Delsarte–Yudin bounds for 60 pure states on ℂP⁴ with the Coulomb repulsion 1/r

N = 60 pure states of a system with 5 levels act as classical particles. Unit vectors x and y have the distance r = √(1 − |⟨x,y⟩|²). The energy E sums 1/r over all 1770 pairs, and E₀ is its minimum.

Bounds are rounded outwards (lower ones down, upper ones up). Gaps come from the printed bounds.

With t = |⟨x,y⟩|², a pair has f(t) = 1/(1 − t)^(1/2). The zonal polynomials of ℂP⁴ are P₁ = (5t − 1)/4, P₂ = (21t² − 12t + 1)/10, P₃ = (84t³ − 84t² + 21t − 1)/20, P₄ = (330t⁴ − 480t³ + 216t² − 32t + 1)/35, … By the addition theorem, each structure factor S_k = 1 + (1/30) Σ_pairs P_k(t) is a sum of squares. For h = Σ c_k P_k,
E = 1800 c₀ − 30 h(1) + Σ_pairs (f − h) + 30 Σ_(k≥1) c_k S_k,
so E₀ ≥ 1800 c₀ − 30 h(1) if h ≤ f and c₁, c₂, … ≥ 0.

Where should h touch f? The uniform moments are ⟨t^j⟩ = 1/5, 1/15, 1/35, … If S₁ to S_m vanished, a particle's 59 partners would have Σ t^j = 60⟨t^j⟩ − 1 = 11, 3, 5/7, … up to j = m. Rule m, the Gauss or Radau quadrature for these sums, puts w partners at each root t of a polynomial. As f's derivatives are nonnegative, its Hermite interpolant there is an h ≤ f. Each has c_k ≥ 0, and proves E₀ ≥ 30 Σ w f. The last column is the rule's own 1 + Σ w P_(m+1)(t), which no real configuration can make negative. All entries are calculated from the unrounded t and w.
m | polynomial | t (w) | f(t) | lower bound | S_(m+1)
1 | 59t − 11 | 0.186 (59) | 1.109 | 1962.3 | −2.0
2 | t(11t − 3) | 0 (18.67), 3/11 (40.33) | 1.000, 1.173 | 1978.850 | 0.44
At m = 3, 49t² − 8t − 1 has a root outside (0, 1). Rule 2 has S₄ = 2.0, S₅ = 0.32, S₆ = 1.2, S₇ = 0.98, S₈ = 1.0, and nothing negative up to k = 14, so by duality those degrees add nothing.

For an explicit h of degree 2, round the nodes to 0, 0.25, 0.25 (doubled where h is tangent). Calculated unrounded and shown to 6 decimals, f's divided differences are
order 0: 1, 1.154701, 1.154701
order 1: 0.618802, 0.7698
order 2: 0.603993
h = 1 + 0.618802t + 0.603993t(t − 0.25)
= 1 + 0.467804t + 0.603993t²
= 1.133827 + 0.650354 P₁ + 0.287616 P₂.
Here f − h = t(t − 0.25)² f⁽³⁾(ξ)/6 ≥ 0, h(1) = 2.071797 and E₀ ≥ 1978.73.

The best of 1000 numerical descents has, numerically, 27 kinds of site, with t from 0 to 0.380. Its verified energy gives 1978.850 ≤ E₀ ≤ 1979.714. Random positions average 2022.86, so the correlation energy (the amount that the upper bound saves) is 43.15. Relative to the correlation energy, the gap is 40% at degree 1 and 2.0% at 2.

Of the remaining gap of 0.864, Σ (f − h) supplies 75.0% (all shares are uncertified, and from unrounded values). Here the trial's pairs are assigned to the relaxed optimum's nearest shell in t:
r | partners, relaxed | partners, trial | share of gap
0.853 | 40.3 | 39.83 | 53.4%
1.000 | 18.7 | 19.17 | 21.6%
The S_k supply 25.0%. Forbidding P_k at degree 2 adds the last column to the relative gap. A 0 means zero within the solvers' tolerance.
k | c_k | relaxed S_k | trial S_k | share of gap | loss
1 | 0.658 | 0 | 0.00014 | 0.3% | 484%
2 | 0.303 | 0 | 0.023 | 24.7% | 38%

No slack term can exceed the gap, so a ground state has every r ≥ 0.36 (by interval bounds on the last f − h; the trial's least is 0.787) and S₁ ≤ 0.864/(30c₁) ≤ 0.044.